22 + 12 unequal charges on the sphere S² with the inverse-cube repulsion 1/r³

34 classical particles lie on the unit sphere in ℝ³: 22 of kind A with charge q = 1 and 12 of kind B with charge q = 2. A pair at chord distance r has the energy qq′ times 1/r³. Enclose the lowest total energy E₀.

Bounds are rounded outwards (lower ones down, upper ones up). Unless stated otherwise, gaps come from the printed bounds.

With t = x·y = 1 − r²/2, two unit charges have f(t) = 1/(2 − 2t)^(3/2). The zonal polynomials of S² are P₁ = t, P₂ = (3t² − 1)/2, P₃ = (5t³ − 3t)/2, P₄ = (35t⁴ − 30t² + 3)/8, … By the addition theorem, Σ_ij z_i z_j P_k(t_ij) ≥ 0 for any weights z.

First take z = q. Then any h = Σ c_k P_k ≤ f with c₁, c₂, … ≥ 0 gives E₀ ≥ [2116c₀ − 70h(1)]/2, as Σq = 46 and Σq² = 70. That is the Delsarte–Yudin problem for M = 1058/35 ≈ 30.229 equal particles. If their low multipoles vanished, a particle's partners would have Σ t^j = M⟨t^j⟩ − 1, with the uniform average ⟨t^j⟩, that is −1, 9.0762, −1, 5.0457, −1, 3.3184, … The best h of degree m touches f at the nodes t of their Gauss or Radau rule, with weights w, and proves 35 Σ w f. The table skips some m, and uses the unrounded t and w.
m | t (w) | f(t) | lower bound
1 | −0.034 (29.23) | 0.3362 | 343
2 | −1 (7.28), 0.286 (21.95) | 0.1250, 0.5861 | 482
3 | −0.594 (14.51), 0.518 (14.72) | 0.1756, 1.057 | 633
4 | −1 (3.21), −0.321 (14.82), 0.622 (11.2) | 0.1250, 0.2328, 1.523 | 731
5 | −0.787 (7.95), −0.052 (12.79), 0.697 (8.49) | 0.1481, 0.3279, 2.118 | 817
9 | −0.986 (1.23), −0.752 (5.68), −0.276 (8.32), 0.291 (8.32), 0.767 (5.68) | 0.1263, 0.1525, 0.2454, 0.5918, 3.140 | 903.5

A single h touches f at the same t for all pairs, whatever their charges. Instead give pairs of the kinds a and b their own h_ab = c_ab + Σ G_k[a, b] P_k ≤ f. If the matrices G_k are positive semidefinite, each multipole term T_k = ½ Σ_ij q_i q_j G_k[a_i, a_j] P_k(t_ij) is nonnegative, and E is a constant plus Σ_pairs qq′(f − h_ab) + Σ T_k. A certificate of degree 4, checked in interval arithmetic, is
h_AA = 0.9019 + 1.886 P₁ + 1.815 P₂ + 1.351 P₃ + 0.645 P₄
h_AB = 0.8839 + 1.734 P₁ + 1.603 P₂ + 1.109 P₃ + 0.481 P₄
h_BB = 0.8563 + 1.595 P₁ + 1.416 P₂ + 0.912 P₃ + 0.359 P₄
The G_k pass an exact positivity test, with determinants 0.0014, 0.00043, 0.0022, 0.00019. The constant is qq′c_ab for each pair, less ½q² Σ_k G_k[a, a] for each particle:
E₀ ≥ 231 × 0.9019 + 528 × 0.8839 + 264 × 0.8563 − 11 × 5.697 − 24 × 4.282 = 735.6663.

Semidefinite programs give the best certificates. The middle columns are the dual optimum's nearest shell with at least 0.05 partners, as t (partners), and are uncertified.
degree | A around A | A around B | B around B | lower bound | seconds
1 | −0.012 (21) | −0.033 (22) | −0.056 (11) | 344 | 0.09
2 | 0.317 (15.19) | 0.287 (17.09) | 0.256 (7.96) | 482 | 0.1
4 | 0.662 (8.93) | 0.623 (7.43) | 0.581 (4.87) | 736 | 0.2
7 | 0.811 (4.09) | 0.762 (4.42) | 0.701 (2.62) | 914.8 | 0.3
10 | 0.829 (2.46) | 0.779 (5.37) | 0.71 (1.19) | 935.79 | 0.5
16 | 0.828 (2.3) | 0.782 (5.46) | 0.72 (0.87) | 937.74 | 0.9
24 | 0.828 (2.33) | 0.782 (5.4) | 0.719 (0.92) | 937.82 | 1.7

The best of 800 numerical descents (point group C1) has its nearest pairs in these ranges (up to four in a row).
pairs | t (partners) | energy of all such pairs
A around A | 0.86 to −1 (21) | 289.60
A around B | 0.81 to 0.75 (3.17), 0.48 to −1 (18.83) | 423.21
B around B | 0.74 to 0.7 (2.83), 0.38 to 0.24 (2.33), 0.06 to −0.004 (1), −0.2 (0.17) | 230.69
So 937.82 ≤ E₀ ≤ 943.50. Relative to the upper bound, the gap is 4.2% with a single h of degree 9, and with matrices 64% at degree 1, 49% at 2, 22% at 4, 3.0% at 7, 0.82% at 10, 0.61% at 16 and 0.60% at 24.

From unrounded values, the last gap comes from f − h on AA pairs (27%), T₁ (13%), T₂ (10%), f − h on AB pairs (9%) and other terms, each no larger (41% in all). In the degree-24 certificate, the top eigenvectors of G₁, G₂, …, times the charges, weight a B 1.68, 1.59, 1.48, 1.36, 1.22, 1.04, 0.83, 0.55 times as much as an A, against the charge ratio 2.